Cutting a benzenoid C₂₈H₁₆ hydrocarbon of seven rings into fragments: lower bounds in the Hubbard model

The molecule is C₂₈H₁₆, with the SMILES c1ccc2c(c1)c1ccccc1c1c3cccc4ccc5cccc(c5c43)c21. Its 28 carbons, numbered in that order, have one π orbital each, and the 34 bonds are 1–2–3–4–5–6, 7–8–…–27, 1–6, 4–28, 5–7, 7–12, 13–28, 14–27, 18–27, 21–26 and 25–28. The Hamiltonian is H = −t Σ hᵢⱼ + U Σ nᵢ↑nᵢ↓, where hᵢⱼ = Σσ (c†ᵢσ cⱼσ + h.c.) hops along a bond. Here t = 1 and U = 4, so energies are in units of t.

We bound E₀, the lowest energy of this finite lattice model with 28 π electrons, using interacting pieces of at most six atoms.

Bounds are rounded outwards (lower ones down, upper ones up), unless marked “about”. Gaps and percentages come from the printed numbers.

From above, the best determinant found, which breaks spin symmetry with |n↑ − n↓| up to 0.77, gives −15.612 and a matrix-product state of bond dimension 300 gives E₀ ≤ −18.878, with a hopping energy of −32.4. For a lower bound, put xᵢ = nᵢ − 1 and qᵢ = xᵢ²/2. Since Σxᵢ = 0, the on-site terms equal 4Σqᵢ. If H is cut into pieces, E₀ is at least the sum of their lowest eigenvalues, each taken over all electron numbers N and spins S (Anderson's bound).

Start with the stars (an atom and its neighbours). Each term is shared equally among those of the 28 pieces that contain it. Like pieces share a row.

piece | how many | N, S | energy ≥
−(1/2)(h₁₂ + h₂₃) + (4/3)(q₁ + q₂ + q₃) | 6 | 3, 1/2 | −0.7932
−(1/2)(h₁₆ + h₅₆) + (4/3)(q₁ + q₆) + q₅ | 10 | 3, 1/2 | −0.8247
−(1/2)(h₃₄ + h₄₅ + h₄,₂₈) + (4/3)q₃ + q₄ + q₅ + q₂₈ | 6 | 4, 1 | −1.1430
−(1/2)(h₄,₂₈ + h₁₃,₂₈ + h₂₅,₂₈) + q₄ + q₁₃ + q₂₅ + q₂₈ | 4 | 4, 1 | −1.1701
−(1/2)(h₁₇,₁₈ + h₁₈,₁₉ + h₁₈,₂₇) + (4/3)(q₁₇ + q₁₉) + q₁₈ + q₂₇ | 2 | 4, 1 | −1.1152

So E₀ ≥ −6×0.7932 − 10×0.8247 − 6×1.1430 − 4×1.1701 − 2×1.1152 = −26.7750. The pieces' ground states disagree: ⟨h₃₄⟩ is 0.99 in {3, 4, 5, 28} but 1.32 in {2, 3, 4} (the symmetry-averaged trial state has 0.95), and ⟨q₁₃⟩ is 0.089 in {4, 13, 25, 28} but 0.187 in {12, 13, 14, 28} (the trial state has 0.132). Moving a little of a term to the piece where it contributes the higher energy raises the sum.

The next table tunes the shares, then adds a free-electron piece that spans the whole graph (its minimum is −Σ|one-electron levels|), and then lets overlapping pieces trade terms Sᵢ·Sⱼ, xᵢxⱼ and longer hops that cancel in the sum.

pieces | how many | atoms in each | equal | tuned | free piece | trades | gap/hopping energy | seconds
bonds | 34 | 2 | −45.67 | −45.54 | −33.55 | −33.55 | 45% | 3.3
stars | 28 | 3–4 | −26.78 | −23.33 | −23.33 | −23.20 | 13% | 4.9
connected triples | 52 | 3 | −30.02 | −27.51 | −26.44 | −26.41 | 23% | 11
hexagons | 7 | 6 | −24.95 | −24.69 | −24.02 | −23.93 | 16% | 12
connected sets of four | 95 | 4 | −29.88 | −22.78 | −22.78 | −22.08 | 9.9% | 91
bonds with all their neighbours | 34 | 4–6 | −26.23 | −22.19 | −22.19 | −21.28 | 7.4% | 83

For the bonds with all their neighbours, the three steps remove 55%, 0% and 12% of the equal shares' gap. The stars end above the hexagons, although the latter have up to six atoms. Without the free piece, the tuned bonds do worse than simply dropping U, which gives about −39.85.

Here is a whole certificate on the stars, with the shares from the column “tuned” rounded. Copies are images under the twofold symmetry of H. A piece's slack is its mean in the symmetry-averaged trial state less its bound.

piece | copies | N, S | energy ≥ | slack
−0.5h₁₂ − 0.6h₂₃ − 0.2q₁ + 3.7q₂ + 0.9q₃ | 2 | 2, 0 or 4, 0 | −0.800 | 0.127
−0.5h₁₂ − 0.6h₁₆ + 3.7q₁ − 0.2q₂ + 0.8q₆ | 2 | 2, 0 or 4, 0 | −0.814 | 0.131
−0.4h₁₆ − 0.3h₅₆ + 0.5q₁ − 0.1q₅ + 2.5q₆ | 2 | 2, 0 or 4, 0 | −0.505 | 0.095
−0.4h₂₃ − 0.3h₃₄ + 0.5q₂ + 2.4q₃ − 0.1q₄ | 2 | 2, 0 or 4, 0 | −0.516 | 0.096
−0.7h₃₄ − 0.5(h₄₅ + h₄,₂₈) + 0.7q₃ + 4.1q₄ | 2 | tie, 3 to 5 electrons | −1.119 | 0.224
−0.5(h₄₅ + h₅₇) − 0.7h₅₆ + 4.1q₅ + 0.7q₆ | 2 | tie, 3 to 5 electrons | −1.119 | 0.225
−0.5(h₄,₂₈ + h₁₃,₂₈ + h₂₅,₂₈) + 0.1q₁₃ + 3.9q₂₈ | 2 | tie, 3 to 5 electrons | −1.001 | 0.236
−0.5(h₁₃,₁₄ + h₁₄,₂₇) − 0.7h₁₄,₁₅ + 4.1q₁₄ + 0.8q₁₅ | 2 | tie, 3 to 5 electrons | −1.108 | 0.218
−0.3h₁₄,₁₅ − 0.4h₁₅,₁₆ − 0.1q₁₄ + 2.7q₁₅ + 0.3q₁₆ | 2 | 2, 0 or 4, 0 | −0.513 | 0.117
−0.5(h₁₄,₂₇ + h₁₈,₂₇ + h₂₆,₂₇) + 0.1q₂₆ + 4q₂₇ | 2 | tie, 3 to 5 electrons | −0.988 | 0.222
−0.6(h₁₅,₁₆ + h₁₆,₁₇) + 0.5q₁₅ + 3.4q₁₆ + 0.7q₁₇ | 2 | 3, 1/2 | −0.896 | 0.160
−0.4h₁₆,₁₇ − 0.3h₁₇,₁₈ + 0.3q₁₆ + 2.6q₁₇ − 0.1q₁₈ | 2 | 2, 0 or 4, 0 | −0.524 | 0.116
−0.7h₁₇,₁₈ − 0.6h₁₈,₁₉ − 0.5h₁₈,₂₇ + 0.7q₁₇ + 4.2q₁₈ + 0.2q₁₉ − 0.1q₂₇ | 2 | 3, 1/2 or 5, 1/2 | −1.202 | 0.234
−0.4h₁₈,₁₉ − 0.5h₁₉,₂₀ − 0.1q₁₈ + 3.1q₁₉ + 0.7q₂₀ | 2 | 3, 1/2 | −0.640 | 0.104

So E₀ ≥ −2×0.800 − 2×0.814 − 2×0.505 − 2×0.516 − 2×1.119 − 2×1.119 − 2×1.001 − 2×1.108 − 2×0.513 − 2×0.988 − 2×0.896 − 2×0.524 − 2×1.202 − 2×0.640 = −23.490. The slacks of all copies add up to 4.610, which is this certificate's gap up to rounding, and 10% of that lies in the piece on {4, 13, 25, 28} and its image. The best entry in the table of all the cuts gives −21.28 ≤ E₀ ≤ −18.878.